Ground state of a quantum tree with five Dirichlet ends

The wires are AB, AC, FH, CO, CO, GO of length 1; AD, DE, DF, EG, FI, EO, GO of length 2. On each, the Hamiltonian is −d²/dx². At an end marked O, ψ = 0. At the vertices A to I, ψ is continuous and its outgoing slopes add up to zero. Bound the lowest level λ₁.

Bounds are rounded outwards (lower ones down, upper ones up), and the tabulated energies are rounded up. Gaps come from the printed bounds.

The total length is 20, and cutting AB, DF, FH or FI would isolate a part from O, so rearrangement onto an interval with one free end gives λ₁ ≥ π²/1600 ≥ 0.00616.

The torsion function w solves −w″ = 1. Its vertex values, named after the vertices, obey Σ(own − neighbour's)/ℓ = Σℓ/2, summed over a vertex's wires, of lengths ℓ:

5A − 2B − 2C − D = 4
−2A + 2B = 1
−2A + 6C = 3
−A + 3D − E − F = 6
−D + 3E − G = 6
−D + 4F − 2H − I = 5
−E + 4G = 5
−2F + 2H = 1
−F + I = 2

So (A, B, C, D, E, F, G, H, I) = (582, 613, 225, 986, 522, 1482, 208, 1513, 1606)/62.

wire | ℓ | w, with x from the first end | maximum | ∫w | ∫w²
AB | 1 | 291/31 + x − x²/2 | 9.887 at B | 9.72 | 94.51
AC | 1 | 291/31 − 163x/31 − x²/2 | 291/31 at A | 6.59 | 46.21
AD | 2 | 291/31 + 132x/31 − x²/2 | 493/31 at D | 25.96 | 344.00
DE | 2 | 493/31 − 85x/31 − x²/2 | 493/31 at D | 24.99 | 321.61
DF | 2 | 493/31 + 5x − x²/2 | 741/31 at F | 40.47 | 829.75
EG | 2 | 261/31 − 95x/62 − x²/2 | 261/31 at E | 12.44 | 81.71
FH | 1 | 741/31 + x − x²/2 | 24.40 at H | 24.24 | 587.43
FI | 2 | 741/31 + 2x − x²/2 | 803/31 at I | 50.47 | 1274.48
CO | 1 | 225/62 − 97x/31 − x²/2 | 3.629 at C | 1.90 | 4.70
CO | 1 | 225/62 − 97x/31 − x²/2 | 3.629 at C | 1.90 | 4.70
EO | 2 | 261/31 − 199x/62 − x²/2 | 261/31 at E | 9.09 | 53.14
GO | 1 | 104/31 − 177x/62 − x²/2 | 104/31 at G | 1.76 | 4.04
GO | 2 | 104/31 − 21x/31 − x²/2 | 104/31 at G | 4.02 | 10.01

For a positive function, the least value of −w″/w is a lower bound (Barta), so λ₁ ≥ 1/max w ≥ 0.03860. As a trial state, w gives λ₁ ≤ ∫w/∫w² ≈ 213.55/3656.3, at most 0.05841.

A bound on λ₂ comes from the trace of the Green function. Between vertices it is the inverse R of the conductance matrix, and 93R has the lower triangle

A: 108
B: 108 201
C: 36 36 43
D: 66 66 22 154
E: 24 24 8 56 88
F: 66 66 22 154 56 340
G: 6 6 2 14 22 14 52
H: 66 66 22 154 56 340 14 433
I: 66 66 22 154 56 340 14 340 526

Setting ψ = 0 at all vertices lowers no level, and reduces Σ1/λₙ by T = Σℓ(Rᵤᵤ + Rᵤᵥ + Rᵥᵥ)/3 = (417 + 187 + 656 + 596 + 1296 + 324 + 1113 + 2412 + 43 + 43 + 176 + 52 + 104)/279 = 2473/93. It leaves the lowest levels π²/4 and π²/4. So 1/λ₁ ≤ T + 4/π², or λ₁ ≥ 0.03704, and 1/λ₂ ≤ T + 8/π² − 1/0.05841, or λ₂ ≥ 0.0972.

With more digits, the energy of w is 213.546/3656.28 ≈ 0.058405, and its variance is 20/3656.28 − 0.058405² ≈ 0.0020589. Temple's bound is 0.058405 − 0.0020589/(0.0972 − 0.058405), so λ₁ ≥ 0.00533, no better than Barta's 0.03860. Each further step solves −v″ = w and replaces w by v. The table gives its energy and variance, and Temple's bound both with λ₂ ≥ 0.0972 and with λ₂ ≥ 0.276, which an exact count of levels proves.

step | upper | variance | lower, with 0.0972 | with 0.276 | smaller gap/upper | time so far
1 | 0.05841 | 0.0020589 | 0.00533 | 0.04894 | 16% | <1 ms
2 | 0.053994 | 3.42×10⁻⁵ | 0.05320 | 0.05383 | 0.30% | 2 ms
3 | 0.0538546 | 1.2×10⁻⁶ | 0.0538269 | 0.0538491 | 0.010% | 3 ms
4 | 0.05384943 | 4.5×10⁻⁸ | 0.05384839 | 0.05384922 | 0.00039% | 5 ms